Five strictly correlated electrons in a dome-shaped cloud with a Gaussian core

In continuous three-dimensional space, five electrons have a density ρ that is the sum of a part ∝ exp(−r²), holding 1.5, and a part ∝ (1 − r²/36) for r < 6, holding 3.5. Pairs at distance d repel with w = exp(−d/5)/d. V is the least mean repulsion of any plan, a joint distribution of the 5 positions with density ρ.

Bounds on V are rounded outwards (lower ones down, upper ones up), and percentages come from the printed numbers.

A first bound uses only ∫r²ρ = 1.5·1.5 + 3.5·(108/7) = 56.25. As Σ_{i<j} d² = 5Σ|r_i|² − |Σr_i|², the mean d² of the 10 pairs is at most (1/2)·56.25 = 28.125, and since w is falling and convex in d², V is at least 10 times w at that d²: V ≥ 0.652.

Upper bounds. The mean number N(r) within r is 1, 2, … at r = 1.24, 2.41, 3.62, 4.55. Cut ρ into 2000 thin shells of equal weight, deal them into 400 equally likely configurations, optimize each one's angles and rotate it at random. Placing electrons at N(r) = t, 1 + t, 2 + t, … for 0 < t < 1 gives V ≤ 0.997082, the zigzag t, 2 − t, 2 + t, 4 − t, 4 + t gives 0.962181, and annealing the deal gives 0.961327 (8 s).

Lower bounds. Suppose w ≥ g = u(r) + u(r′) + Σ_{l≤L} K_l(r, r′) P_l(cos θ) at all radii and mutual angles θ, where each kernel K_l is positive semidefinite. Summed over all pairs and self-pairs, its term is a sum of squared multipole moments, which average at least those of ρ (zero for l > 0). So V ≥ 4∫ρu + ½∬ρρK₀ − ½Σ∫ρK_l(r, r). A semidefinite program finds g in 18 radial splines, and interval arithmetic checks it everywhere, lowering it slightly where needed. Gaps to the best plan are relative to its repulsion:
L | unknowns | V ≥ | gap | time | g at r = r′ = 3.1
0 | 171 | 0.729529 | 24% | 4 s | 0.0467
1 | 342 | 0.961116 | 0.022% | 5 s | 0.0898 + 0.0542 cos θ
2 | 513 | 0.961150 | 0.018% | 8 s | 0.0942 + 0.0609 cos θ + 0.0064 P₂
3 | 684 | no gain | 0.018% | 8 s | 0.0940 + 0.0604 cos θ + 0.0063 P₂
4 | 855 | no gain | 0.018% | 9 s | 0.0939 + 0.0603 cos θ + 0.0060 P₂
Terms of g under 0.00005 in size are left out.

So 0.961150 ≤ V ≤ 0.961327. What follows is uncertified.

The bound's derivative approximates the Kantorovich potential v = δV/δρ; a trap −v would balance the repulsion. The last three columns are averages over the best plan, for an electron at r and for the count within r:
r | N(r) | ρ | v − v(5.4) | outward force | distance to nearest neighbour | count's variance
0.59 | 0.20 | 0.20 | 0.694 | 0.13 | 2.6 | 0.16
0.94 | 0.60 | 0.12 | 0.639 | 0.18 | 2.5 | 0.24
1.3 | 1.08 | 0.059 | 0.568 | 0.21 | 2.4 | 0.10
1.8 | 1.59 | 0.019 | 0.464 | 0.21 | 2.5 | 0.25
2.4 | 1.99 | 0.0090 | 0.346 | 0.18 | 2.8 | 0.18
3.1 | 2.51 | 0.0071 | 0.231 | 0.15 | 3.3 | 0.26
3.6 | 2.98 | 0.0062 | 0.163 | 0.12 | 3.7 | 0.21
4 | 3.40 | 0.0054 | 0.117 | 0.11 | 4.0 | 0.28
4.5 | 3.95 | 0.0042 | 0.0684 | 0.089 | 4.3 | 0.38
4.9 | 4.36 | 0.0032 | 0.0353 | 0.077 | 4.7 | 0.37
5.4 | 4.78 | 0.0018 | 0 | 0.064 | 5.1 | 0.19

How closely the rounded series for g follow w at r = r′ = 3.1:
θ | w | L = 1 | L = 2
15° | 1.0510 | 0.1422 | 0.1588
30° | 0.4521 | 0.1367 | 0.1509
45° | 0.2622 | 0.1281 | 0.1389
60° | 0.1735 | 0.1169 | 0.1239
75° | 0.1245 | 0.1038 | 0.1074
90° | 0.0949 | 0.0898 | 0.0910
105° | 0.0760 | 0.0758 | 0.0759
120° | 0.0636 | 0.0627 | 0.0630
150° | 0.0504 | 0.0429 | 0.0455
180° | 0.0467 | 0.0356 | 0.0397

Each program's dual is a relaxed pair distribution. In any plan 5 + 2⟨Σ_{i<j} P_l(cos θ)⟩ is a mean square, but these distributions need to keep it nonnegative only for l ≤ L:
l | L = 1 | L = 2 | plan
1 | 0.4 | 0.3 | 0.3
2 | 0.5 | 0.4 | 0.4
3 | 8 | 8 | 7
4 | 7 | 6 | 7
5 | 2.3 | 3 | 3
6 | 6 | 6 | 6

Some of the plan's configurations, as radii and angles from the outermost, with their repulsion before rounding:
4.5 at 0°, 4.2 at 118°, 2.7 at 109°, 2.5 at 107°, 0.46 at 55°: repulsion 0.975
4.6 at 0°, 4.5 at 123°, 2.9 at 112°, 1.9 at 100°, 0.70 at 67°: repulsion 0.965
4.8 at 0°, 4.6 at 127°, 2.9 at 113°, 1.7 at 95°, 0.86 at 72°: repulsion 0.957
5.2 at 0°, 5.2 at 139°, 2.3 at 107°, 1.7 at 95°, 1.0 at 73°: repulsion 0.948
5.8 at 0°, 5.0 at 147°, 2.2 at 105°, 1.6 at 90°, 1.2 at 73°: repulsion 0.944